A quantum dot of 22 unit cubes in three layers

Layer 1:
· A B C
D E F G
H I J ·

Layer 2:
· · · ·
K L M N
O P Q ·

Layer 3:
· · · ·
R S · ·
T U V ·

Layers are stacked along z, with x to the right and y up the page. Bound the lowest eigenvalue λ of the continuum −∇² in the union of A to V, with ψ = 0 on its surface. Which shared faces matter most to the lower bound?

Bounds are rounded outwards (lower ones down, upper ones up). Gaps and losses come from the printed bounds.

Enlarging the dot lowers λ, so the enclosing 4×3×3 box gives λ ≥ π²(1/16 + 1/9 + 1/9) ≥ 2.810. The ball of the same volume 22, with a radius just under 1.7383, lies lower too (Faber–Krahn), so λ ≥ π²/1.7383² ≥ 3.266. Along a wall-to-wall chord of length ℓ, the kinetic energy is at least π²/ℓ² per unit probability. Summed over the axis-parallel chords through a point, 1/ℓ² is 1/16 + 1/9 + 1/9 = 41/144 in E; 1/9 + 1/9 + 1/9 = 1/3 in I and J; 1/16 + 1/9 + 1/4 = 61/144 in D, F, K and L; 1/9 + 1/9 + 1/4 = 17/36 in H, O, P, Q, T and U; 1/16 + 1/4 + 1/4 = 9/16 in G and M; 1/9 + 1/4 + 1/4 = 11/18 in R and S; and no less in A, B, C, N and V. So λ ≥ 41π²/144 ≥ 2.810.

A plane section, which costs at least its own lowest level (certified separately), can replace two of the chords. Each cube then pays for its section and for the chord normal to it.

normal | sections and their lower bounds | a cheapest cube | λ ≥
x | AEILPSU 3.47; DHKORT 3.56; BFJMQV 4.48; CGN 9.58 | E: 3.47 + π²/16 | 4.08
y | HIJOPQTUV 2.19; DEFGKLMNRS 2.53; ABC 10.96 | I: 2.19 + π²/9 | 3.28
z | ABCDEFGHIJ 2.31; KLMNOPQ 3.49; RSTUV 4.69 | D: 2.31 + π²/9 | 3.40

The inscribed 3×2×2 box DEFHIJKLMOPQ gives λ ≤ 11π²/18 ≤ 6.032. A better trial state mixes the normalized ground states of four boxes, each extended by zero: u₁ on DEFHIJKLMOPQ (3×2×2, level 6.032), u₂ on DEHIKLOPRSTU (2×2×3, level 6.032), u₃ on HIJOPQTUV (3×1×3, level 12.07) and u₄ on ABEFIJ (2×3×1, level 13.44). Where they overlap, (∫uᵢuⱼ, ∫∇uᵢ·∇uⱼ) is (0.656, 3.06) for u₁u₂; (0.486, 2.27) for u₁u₃ and u₂u₃; (0.394, 1.84) for u₁u₄; (0.0923, −0.0253) for u₂u₄; (0.103, 0.342) for u₃u₄. These are rounded to the safe side, and ψ = 10u₁ + 10u₂ + u₃ + u₄ has ∫ψ² ≥ 362.572 and ∫|∇ψ|² ≤ 1971.688, so λ ≤ 5.439.

Hersch's method gives each shared face its own number p, and adds p∫ψ² over that face to the energy on one side and −p∫ψ² on the other, which changes nothing in total. Each cube then separates into intervals with these Robin coefficients at their ends (∞ at walls), and λ is at least the lowest cube's level. The table gives each interval's two coefficients and its ground state, with rounded constants and coordinates measured within the cube, and adds up the exact levels, each rounded down.

cube | x ends: ground state | y | z | level ≥
A | (∞, 0.5): sin(1.84x) | (−2.9, ∞): sinh(2.88(1−y)) | (∞, ∞): sin(πz) | 3.37 − 8.31 + 9.86 = 4.92
B | (−0.5, 1): 1 + 1.00(1−x) | (−2.3, ∞): sinh(2.25(1−y)) | (∞, ∞): sin(πz) | −5.06 + 9.86 = 4.80
C | (−1, ∞): (1−x) | (−2.3, ∞): sinh(2.25(1−y)) | (∞, ∞): sin(πz) | −5.06 + 9.86 = 4.80
D | (∞, −0.8): sin(0.759x) | (0.1, ∞): sin(1.63(1−y)) | (∞, −0.4): sin(1.26z) | 0.57 + 2.66 + 1.59 = 4.82
E | (0.8, 0.4): cos(1.03x − 0.66) | (0, 2.9): cos(1.18y) | (∞, −0.1): sin(1.50z) | 1.06 + 1.40 + 2.26 = 4.72
F | (−0.4, 2.1): sin(0.736(1−x) + 0.34) | (0.4, 2.3): sin(1.34(1−y) + 0.53) | (∞, 0): sin(πz/2) | 0.54 + 1.78 + 2.46 = 4.78
G | (−2.1, ∞): sinh(2.03(1−x)) | (∞, 2.3): sin(2.35y) | (∞, 0.6): sin(1.88z) | −4.12 + 5.50 + 3.53 = 4.91
H | (∞, −0.5): sin(1.17x) | (∞, −0.1): sin(1.50y) | (∞, −0.6): sin(1.05z) | 1.35 + 2.26 + 1.10 = 4.71
I | (0.5, 0.5): cos(0.960x − 0.48) | (∞, 0): sin(πy/2) | (∞, −0.5): sin(1.17z) | 0.92 + 2.46 + 1.35 = 4.73
J | (−0.5, ∞): sin(1.17(1−x)) | (∞, −0.4): sin(1.26y) | (∞, −0.3): sin(1.35z) | 1.35 + 1.59 + 1.82 = 4.76
K | (∞, −0.5): sin(1.17x) | (0, ∞): cos(πy/2) | (0.4, 0.6): cos(0.956z − 0.40) | 1.35 + 2.46 + 0.91 = 4.72
L | (0.5, 0.8): cos(1.08x − 0.44) | (0.1, ∞): sin(1.63(1−y)) | (0.1, 1.1): cos(0.958z − 0.10) | 1.15 + 2.66 + 0.91 = 4.72
M | (−0.8, 2.5): sinh(0.439(1−x) + 0.18) | (0, ∞): cos(πy/2) | (0, ∞): cos(πz/2) | −0.20 + 2.46 + 2.46 = 4.72
N | (−2.5, ∞): sinh(2.46(1−x)) | (∞, ∞): sin(πy) | (−0.6, ∞): sin(1.05(1−z)) | −6.08 + 9.86 + 1.10 = 4.88
O | (∞, −0.6): sin(1.05x) | (∞, 0): sin(πy/2) | (0.6, 0.7): cos(1.08z − 0.51) | 1.10 + 2.46 + 1.16 = 4.72
P | (0.6, 0.7): cos(1.08x − 0.51) | (∞, −0.1): sin(1.50y) | (0.5, 1): cos(1.14z − 0.41) | 1.16 + 2.26 + 1.29 = 4.71
Q | (−0.7, ∞): sin(0.921(1−x)) | (∞, 0): sin(πy/2) | (0.3, 1.8): cos(1.22z − 0.24) | 0.84 + 2.46 + 1.48 = 4.78
R | (∞, −0.6): sin(1.05x) | (0.1, ∞): sin(1.63(1−y)) | (−0.6, ∞): sin(1.05(1−z)) | 1.10 + 2.66 + 1.10 = 4.86
S | (0.6, ∞): sin(1.88(1−x)) | (−0.4, ∞): sin(1.26(1−y)) | (−1.1, ∞): sinh(0.553(1−z)) | 3.53 + 1.59 − 0.31 = 4.81
T | (∞, −0.4): sin(1.26x) | (∞, −0.1): sin(1.50y) | (−0.7, ∞): sin(0.921(1−z)) | 1.59 + 2.26 + 0.84 = 4.69
U | (0.4, 1.6): cos(1.23x − 0.31) | (∞, 0.4): sin(1.79y) | (−1, ∞): (1−z) | 1.51 + 3.20 = 4.71
V | (−1.6, ∞): sinh(1.43(1−x)) | (∞, ∞): sin(πy) | (−1.8, ∞): sinh(1.68(1−z)) | −2.04 + 9.86 − 2.82 = 5.00

Hence λ ≥ 4.69, set by T, which beats the planes' 4.08. Subdividing tightens this. Each row below uses the optimal p on its grid for the lower bound, and Rayleigh–Ritz with piecewise triquadratic functions for the upper one. Graded parts grow as 1:3:5 from both ends.

parts per side | numbers p | functions | lower | upper | gap/upper | time
1 | 38 | 83 | 4.75 | 5.05 | 5.9% | 10 ms
2 equal | 416 | 999 | 4.84 | 4.99 | 3.0% | 70 ms
4 equal | 3776 | 9551 | 4.904 | 4.972 | 1.4% | 1.5 s
4 graded | 3776 | 9551 | 4.920 | 4.968 | 0.97% | 1.6 s
6 graded | 13248 | 34103 | 4.940 | 4.965 | 0.50% | 17 s

The undivided cubes give 4.756 with optimal p. Here one face at a time is held at p = 0, a plain Neumann cut, and the others are re-optimized.

face | size of its best p | λ ≥ | loss
A–E | 2.93 | 4.589 | 0.167
L–S | 1.15 | 4.642 | 0.114
P–U | 0.95 | 4.656 | 0.100
L–M | 0.86 | 4.667 | 0.089
B–F | 2.31 | 4.672 | 0.084
P–Q | 0.70 | 4.690 | 0.066
Q–V | 1.87 | 4.698 | 0.058
F–G | 2.15 | 4.700 | 0.056
K–L | 0.55 | 4.708 | 0.048
M–N | 2.50 | 4.710 | 0.046
O–P | 0.53 | 4.712 | 0.044
D–E | 0.81 | 4.713 | 0.043
U–V | 1.59 | 4.718 | 0.038
I–P | 0.45 | 4.721 | 0.035

No other face costs more than the last row.